Replacing the long-range repulsion in a 12-dot piece of the triangular lattice by a short-range lower bound

The dots, with one orbital each, lie on a triangular grid:

 1   2       3       4   5
   6   7   8   9  10      11
            12

The 15 nearest-neighbour bonds are 1–2, 4–5, 6–7–8–9–10, 1–6, 2–6, 2–7, 3–8, 3–9, 4–10, 5–11, 8–12 and 9–12. The Hamiltonian is H = −t Σ hᵢⱼ + U Σ nᵢ↑nᵢ↓ + Σ Vᵢⱼnᵢnⱼ, where hᵢⱼ = Σσ (c†ᵢσ cⱼσ + h.c.) hops along a bond. Here t = 1 and U = 6, so energies are in units of t. The last sum has each pair of dots once. At r spacings apart, Vᵢⱼ is 3/r rounded to 0.01.

E₀ is the lowest energy of this finite extended Hubbard model with three electrons. How much of the repulsion can a short-range model keep, while staying below it as an operator?

Bounds are rounded outwards (lower ones down, upper ones up), and the uniform repulsion W is rounded down. Errors come from the printed numbers.

Up to one-body terms the repulsion is ½Σᵢⱼ Vᵢⱼnᵢnⱼ, with Vᵢᵢ = U. Some of its rows are:
dot 1: 6.00, 3.00, 1.00, 0.60, 0.50, 3.00, 1.73, 1.13, 0.83, 0.65, 0.46, 0.87
dot 2: 3.00, 6.00, 1.50, 0.75, 0.60, 3.00, 3.00, 1.73, 1.13, 0.83, 0.54, 1.13
dot 3: 1.00, 1.50, 6.00, 1.50, 1.00, 1.13, 1.73, 3.00, 3.00, 1.73, 0.83, 1.73
dot 4: 0.60, 0.75, 1.50, 6.00, 3.00, 0.65, 0.83, 1.13, 1.73, 3.00, 1.73, 1.13
dot 5: 0.50, 0.60, 1.00, 3.00, 6.00, 0.54, 0.65, 0.83, 1.13, 1.73, 3.00, 0.87
dot 6: 3.00, 3.00, 1.13, 0.65, 0.54, 6.00, 3.00, 1.50, 1.00, 0.75, 0.50, 1.13

Put xᵢ = nᵢ − ρᵢ, with ρ = (0.25, 0.29, 0.15, 0.19, 0.48, 0.32, 0.16, 0.29, 0.31, 0.07, 0.3, 0.19) rounded from the density of H's numerical ground state, so that Σxᵢ = 0; all eigenvalues below are on such neutral vectors. If V − W is positive semidefinite on them, dropping ½x·(V − W)x can only lower the energy. This is Onsager's argument, and it leaves the repulsion W and a one-body potential. The simpler model's ground state, tried in the full H, also gives an upper bound. A uniform on-site W can be as large as V's least eigenvalue, 1.932, whose charge pattern is (0.23, −0.24, 0.10, 0.12, −0.08, −0.30, 0.56, −0.56, 0.29, −0.24, 0.04, 0.09). With W = 1.93, the dropped term's mean in H's numerical ground state is spread over V's eigenvectors as follows.

eigenvalue v | ⟨x²⟩ along it | ½(v − 1.93)⟨x²⟩
1.932 | 0.2366 | 0.0002
2.049 | 0.2160 | 0.013
2.426 | 0.2919 | 0.072
2.627 | 0.2772 | 0.097
2.967 | 0.2990 | 0.155
3.451 | 0.2330 | 0.177
4.159 | 0.1918 | 0.214
4.345 | 0.1796 | 0.217
5.158 | 0.1628 | 0.263
8.756 | 0.0350 | 0.119
11.364 | 0.0184 | 0.087

A small semidefinite program then chooses, for each of three ranges, a W that is positive semidefinite on neutral vectors and makes that mean nearly least, and V − W ⪰ 0 is checked exactly after rounding. The longest-ranged W is not shown. The table has each entry where some W isn't 0.

dot or pair | V | W on-site | W up to one bond
1 | 6.00 | 2.14 | 4.67
2 | 6.00 | 2.96 | 3.45
3 | 6.00 | 1.46 | 4.07
4 | 6.00 | 2.78 | 3.06
5 | 6.00 | 1.46 | 4.36
6 | 6.00 | 2.89 | 4.35
7 | 6.00 | 0.55 | 3.31
8 | 6.00 | 2.24 | 3.99
9 | 6.00 | 2.47 | 4.14
10 | 6.00 | 0 | 3.61
11 | 6.00 | 3.69 | 4.84
12 | 6.00 | 2.18 | 3.66
1–2 | 3.00 | 0 | 1.27
1–6 | 3.00 | 0 | 1.64
2–6 | 3.00 | 0 | 1.04
2–7 | 3.00 | 0 | 0.59
3–8 | 3.00 | 0 | 1.26
3–9 | 3.00 | 0 | 1.28
4–5 | 3.00 | 0 | 0.92
4–10 | 3.00 | 0 | 0.72
5–11 | 3.00 | 0 | 1.64
6–7 | 3.00 | 0 | 0.97
7–8 | 3.00 | 0 | 0.95
8–9 | 3.00 | 0 | 1.35
8–12 | 3.00 | 0 | 1.08
9–10 | 3.00 | 0 | 1.16
9–12 | 3.00 | 0 | 1.17

Each interacting model's energy is certified by Cholesky factorization in every spin sector, in about 0.07 s. The best determinant found gives −3.9151, which is 0.0421 above the last row's upper bound. Errors are measured from that bound, as shares of this correlation energy.

W | largest eigenvalue of V − W | dropped term's mean in H's state | Σ⟨nᵢ↑nᵢ↓⟩ in the simpler model | E₀ ≥ | E₀ ≤ | lower bound's error
none (Hartree) | 11.36 | 3.480 | 0.23 | −8.5382 | −2.2207 | 10881%
uniform on-site | 9.43 | 1.414 | 0.14 | −5.8747 | −2.5975 | 4555%
on-site | 9.35 | 1.069 | 0.14 | −5.8920 | −2.5183 | 4596%
up to one bond | 5.24 | 0.243 | 0.01 | −4.2150 | −3.9373 | 612%
up to two bonds | 4.65 | 0.135 | 0.01 | −4.0985 | −3.9480 | 336%
all of V | 0.00 | 0.000 | 0.01 | −3.9573 | −3.9572 | –

A lower bound loses the dropped mean plus whatever the simpler model gains by relaxing: in the row “on-site”, 1.069 + 0.8658 = 1.9348. Cutting V off in the fluctuations x, while keeping the one-body potential, isn't safe. Taking U alone or U and the bonds' Vᵢⱼ as W leaves least eigenvalues of −4.07 and −4.56 in V − W, and gives energies of about −1.077 and −3.702, both above E₀.